Uncertainty principles compared for a Coulomb-plus-quadratic potential in three dimensions

(a) A particle in three dimensions has H = −∇² + V with V = r²/2 − 1/r (ħ²/2m = 1). E₀ is its lowest energy. Find which inequalities for the kinetic energy T bound E₀, and how well.
(b) E₀ is its lowest energy with angular momentum ℓ = 2. The rest is as in (a).
(c) E₀ is its lowest energy with angular momentum ℓ = 3. The rest is as in (a).

Bounds are rounded outwards (lower ones down, upper ones up). Gaps and percentages come from the rounded numbers as printed.

(a) The ground state has no node, so work among radial states. Here ∇²ψ = ψ″ + 2ψ′/r, with weight r².

The radial field r^q has divergence (q + 2)r^(q − 1), so Cauchy–Schwarz gives 4T⟨r^(2q)⟩ ≥ (q + 2)²⟨r^(q − 1)⟩². The power means ⟨r^k⟩^(1/k) grow with k.

Hardy, q = −1. T ≥ (1/4)⟨1/r²⟩, so H ≥ U = r²/2 − 1/r + 1/(4r²), and
  r²(U + 9/10) = r⁴/2 + 9r²/10 − r + 1/4 = (r − 1/2)²(r²/2 + r/2 + 3/8) + (9/10)(r − 5/12)² ≥ 0
gives E₀ ≥ −9/10 = −0.9.

Coulomb, q = 0. With s = 1/⟨1/r⟩, T ≥ 1/s², while ⟨r²⟩ ≥ s² and ⟨1/r⟩ = 1/s. So ⟨H⟩ ≥ F = s²/2 − 1/s + 1/s², and
  s²(F − 1/2) = s⁴/2 − s²/2 − s + 1 = (s − 1)²(s²/2 + s + 1) ≥ 0
gives E₀ ≥ 1/2 = 0.5.

Heisenberg, q = 1. With s = √⟨r²⟩, T ≥ 9/(4s²). But ⟨1/r⟩ ≥ 1/s points the wrong way for −1/r, so the minimum of s²/2 − 1/s + 9/(4s²), about 1.405, is not shown to be a bound. Numerically it lies above E₀.

Sharing T. A share α holds off the attraction, as αT − ⟨1/r⟩ ≥ −1/(4α) by q = 0, and the rest uses q = 1, with s = √⟨r²⟩ and T ≥ 9/(4s²). The best share is near 0.42. For α = 2/5 the rest is at least F = s²/2 + 27/(20s²), and
  s²(F − 41/25) = s⁴/2 − 41s²/25 + 27/20 = (1/2)(s² − 41/25)² + 13/2500 ≥ 0
gives E₀ ≥ −5/8 + 41/25 = 203/200 = 1.015.

Upper bound. The mean energy of any trial state is at least E₀. The state ψ = e^(−a²r²/2) has ⟨rⁿ⁺²⟩/⟨rⁿ⟩ = (n + 3)/(2a²) and ⟨r⟩ = 2/(√π·a), and kinetic energy 3a²/2. So ⟨H⟩ = 3a²/2 + 3/(4a²) − 2a/√π, which has a minimum near a = 0.953, and a = 1 gives E₀ ≤ 3/2 + 3/4 − 2/√π = 9/4 − 2/√π < 1.122.

So 1.015 ≤ E₀ ≤ 1.122, a gap of 7.7% of the kinetic energy (1.39). Numerically (uncertified) E₀ ≈ 1.0843. On the same scale the lower bounds −0.900, 0.500 and 1.015 miss it by 143%, 42% and 5.0%, and the upper by 2.7%.

(b) Writing ψ = r²Yf(r), with Y a spherical harmonic, makes f a radial function in 7 dimensions, with ∇²f = f″ + 6f′/r and weight r⁶.

The radial field r^q has divergence (q + 6)r^(q − 1), so Cauchy–Schwarz gives 4T⟨r^(2q)⟩ ≥ (q + 6)²⟨r^(q − 1)⟩².

Hardy, q = −1. T ≥ (25/4)⟨1/r²⟩, so H ≥ U = r²/2 − 1/r + 25/(4r²), and
  r²(U − 299/100) = r⁴/2 − 299r²/100 − r + 25/4 = (1/2)(r² − 13/4)² + (13/50)(r − 25/13)² + 3/416 ≥ 0
gives E₀ ≥ 299/100 = 2.99.

Coulomb, q = 0. With s = 1/⟨1/r⟩, T ≥ 9/s², while ⟨r²⟩ ≥ s² and ⟨1/r⟩ = 1/s. So ⟨H⟩ ≥ F = s²/2 − 1/s + 9/s², and
  s²(F − 15/4) = s⁴/2 − 15s²/4 − s + 9 = (s − 2)²(s²/2 + 2s + 9/4) ≥ 0
gives E₀ ≥ 15/4 = 3.75.

Heisenberg, q = 1. With s = √⟨r²⟩, T ≥ 49/(4s²). But ⟨1/r⟩ ≥ 1/s points the wrong way for −1/r, so the minimum of s²/2 − 1/s + 49/(4s²), about 4.495, is not shown to be a bound. Numerically it lies above E₀.

Sharing T. A share α holds off the attraction, as αT − ⟨1/r⟩ ≥ −1/(36α) by q = 0, and the rest uses q = 1, with s = √⟨r²⟩ and T ≥ 49/(4s²). The best share is near 0.10. For α = 1/10 the rest is at least F = s²/2 + 441/(40s²), and
  s²(F − 75/16) = s⁴/2 − 75s²/16 + 441/40 = (1/2)(s² − 75/16)² + 99/2560 ≥ 0
gives E₀ ≥ −5/18 + 75/16 = 635/144 > 4.4097.

Upper bound. The state f = e^(−a²r²/2) has ⟨rⁿ⁺²⟩/⟨rⁿ⟩ = (n + 7)/(2a²) and ⟨r⟩ = 16/(5√π·a), and kinetic energy 7a²/2. So ⟨H⟩ = 7a²/2 + 7/(4a²) − 16a/(15√π), which has a minimum near a = 0.863, and a = 13/15 gives E₀ ≤ 1183/450 + 1575/676 − 208/(225√π) < 4.4373.

So 4.4097 ≤ E₀ ≤ 4.4373, a gap of 1.1% of the kinetic energy (2.61). Numerically (uncertified) E₀ ≈ 4.43586. On the same scale the lower bounds 2.9900, 3.7500 and 4.4097 miss it by 55%, 26% and 1.0%, and the upper by 0.055%.

(c) Writing ψ = r³Yf(r), with Y a spherical harmonic, makes f a radial function in 9 dimensions, with ∇²f = f″ + 8f′/r and weight r⁸.

The radial field r^q has divergence (q + 8)r^(q − 1), so Cauchy–Schwarz gives 4T⟨r^(2q)⟩ ≥ (q + 8)²⟨r^(q − 1)⟩².

Hardy, q = −1. T ≥ (49/4)⟨1/r²⟩, so H ≥ U = r²/2 − 1/r + 49/(4r²), and
  r²(U − 112/25) = r⁴/2 − 112r²/25 − r + 49/4 = (1/2)(r² − 47/10)² + (11/50)(r − 25/11)² + 151/2200 ≥ 0
gives E₀ ≥ 112/25 = 4.48.

Coulomb, q = 0. With s = 1/⟨1/r⟩, T ≥ 16/s², while ⟨r²⟩ ≥ s² and ⟨1/r⟩ = 1/s. So ⟨H⟩ ≥ F = s²/2 − 1/s + 16/s², and
  s²(F − 659/126) = s⁴/2 − 659s²/126 − s + 16 = (s − 7/3)²(s²/2 + 7s/3 + 185/63) + 1/81 ≥ 0
gives E₀ ≥ 659/126 > 5.2301.

Heisenberg, q = 1. With s = √⟨r²⟩, T ≥ 81/(4s²). But ⟨1/r⟩ ≥ 1/s points the wrong way for −1/r, so the minimum of s²/2 − 1/s + 81/(4s²), about 5.964, is not shown to be a bound. Numerically it lies above E₀.

Sharing T. A share α holds off the attraction, as αT − ⟨1/r⟩ ≥ −1/(64α) by q = 0, and the rest uses q = 1, with s = √⟨r²⟩ and T ≥ 81/(4s²). The best share is near 0.069. For α = 1/15 the rest is at least F = s²/2 + 189/(10s²), and
  s²(F − 49/8) = s⁴/2 − 49s²/8 + 189/10 = (1/2)(s² − 49/8)² + 91/640 ≥ 0
gives E₀ ≥ −15/64 + 49/8 = 377/64 > 5.8906.

Upper bound. The state f = e^(−a²r²/2) has ⟨rⁿ⁺²⟩/⟨rⁿ⟩ = (n + 9)/(2a²) and ⟨r⟩ = 128/(35√π·a), and kinetic energy 9a²/2. So ⟨H⟩ = 9a²/2 + 9/(4a²) − 32a/(35√π), which has a minimum near a = 0.856, and a = 43/50 gives E₀ ≤ 16641/5000 + 5625/1849 − 688/(875√π) < 5.9268.

So 5.8906 ≤ E₀ ≤ 5.9268, a gap of 1.1% of the kinetic energy (3.29). Numerically (uncertified) E₀ ≈ 5.92593. On the same scale the lower bounds 4.4800, 5.2301 and 5.8906 miss it by 44%, 21% and 1.1%, and the upper by 0.026%.